Consistent marginals for the spin-1 Heisenberg chain with single-ion anisotropy

Each site n ∈ ℤ has a spin Sₙ of length 1 (ħ = 1), and

H = Σₙ [Sₙ·Sₙ₊₁ + 2 (Sᶻₙ)²].

Bound the ground-state energy per site, e, by requiring a cluster's density matrix to look translation invariant.

Gaps and percentages come from the printed, rounded numbers.

On S₁…S₄, sharing each term equally among its copies gives

K = (1/3) (S₁·S₂ + S₂·S₃ + S₃·S₄) + (1/2) [(Sᶻ₁)² + (Sᶻ₂)² + (Sᶻ₃)² + (Sᶻ₄)²],

whose translates add up to H. The lowest sectors of K begin at −0.6798 for total Sᶻ = 0 (19 states), −0.409 for ±1 (16) and 0.241 for ±2 (10). So e ≥ −0.6798 (bounds are verified and rounded outwards). Averaged over translations, the true state has the same reduced density matrix (marginal) on S₁S₂S₃ and S₂S₃S₄, and minimizing ⟨K⟩ under that condition raises the bound to −0.6001. To see what matters, each row below requires one more operator to have the same mean on all its copies in the cluster. Each was picked for its gain and simplicity, from up to 13 tried at that step.

operator | copies' means in the previous optimal density matrix | e ≥ | part of the full gain so far
(Sᶻₙ)² | 0.20, 0.30, 0.30, 0.20 | −0.6394 | 51%
Sₙ·Sₙ₊₁ | −1.34, −0.85, −1.34 | −0.6001 | 100%

The multipliers of these conditions add terms that cancel between translates. Rounded, they give the certificate

K′ = 0.25 S₁·S₂ + 0.5 S₂·S₃ + 0.25 S₃·S₄ + (Sᶻ₂)² + (Sᶻ₃)².

The lowest sectors of K′ begin at −0.6054 for total Sᶻ = 0, −0.557 for ±1 and −0.393 for ±2. So e ≥ −0.6054. The last row's −0.6001 uses the multipliers before rounding, in a separate certificate.

On S₁…S₅, equal shares give −0.6441, and equal marginals on S₁…S₄ and S₂…S₅ give −0.5696.

operator | copies' means in the previous optimal density matrix | e ≥ | part of the full gain so far
(Sᶻₙ)² | 0.18, 0.29, 0.28, 0.29, 0.18 | −0.6043 | 53%
Sₙ·Sₙ₊₁ | −1.27, −0.97, −0.97, −1.27 | −0.5697 | 99.9%

Rounded, the multipliers of these conditions give

K″ = 0.15 S₁·S₂ + 0.35 S₂·S₃ + 0.35 S₃·S₄ + 0.15 S₄·S₅ + 0.55 (Sᶻ₂)² + 0.9 (Sᶻ₃)² + 0.55 (Sᶻ₄)².

The lowest sectors of K″ begin at −0.57215 for total Sᶻ = 0, −0.543 for ±1 and −0.453 for ±2. So e ≥ −0.5722. The last row's −0.5697 uses the multipliers before rounding, and the full −0.5696 uses all the conditions, in separate certificates.

Matrix-product states of bond dimension χ give e ≤ −0.446 (χ = 2), −0.530 (χ = 4) and −0.532 (χ = 8 to 32). The best product state found has −0.250, so the correlation energy is about 0.282. The table's three lower bounds impose no condition, equal means for the terms of H, and equal marginals. The gap from the third to −0.532 is given relative to the correlation energy.

cluster | states | no condition | terms of H | marginals | gap | time
S₁S₂ | 9 | −1 | −1 | −1 | 166% | 0.05 s
S₁S₂S₃ | 27 | −0.747 | −2/3 | −2/3 | 48% | 0.06 s
S₁…S₄ | 81 | −0.6798 | −0.6001 | −0.6001 | 24% | 0.1 s
S₁…S₅ | 243 | −0.6441 | −0.5697 | −0.5696 | 13% | 0.4 s

Hence −0.5696 ≤ e ≤ −0.532. The lower bound comes from the marginals on S₁…S₅, by a separate certificate that is not printed. On S₁…S₅, operators outside H close 0.3% of the gap left at −0.5697.

uncertified mean | optimum on 4 spins | on 5 | trial state
Sₙ·Sₙ₊₁ | −1.129 | −1.080 | −0.989
(Sᶻₙ)² | 0.264 | 0.255 | 0.228

The optimum has entropy under 0.01 bits on S₁…S₄ but 1.10 on S₁S₂S₃, a drop that no translation-invariant state can have. On S₁…S₅ the drop is 1.1 bits.

With coefficient g on O = (Sᶻₙ)², equal marginals within S₁…S₅ and freshly optimized trial states with χ ≤ 16 give:

g | e ≥ | e ≤ | product state | gap | ⟨O⟩ at the optimum | in the trial state
0.5 | −1.145 | −1.099 | −0.766 | 14% | 0.512 | 0.546
1 | −0.910 | −0.854 | −0.563 | 19% | 0.427 | 0.432
2 | −0.5696 | −0.532 | −0.250 | 13% | 0.255 | 0.228
3 | −0.381 | −0.364 | −0.063 | 5.6% | 0.135 | 0.121
4 | −0.2789 | −0.2724 | 0.0000 | 2.4% | 0.076 | 0.070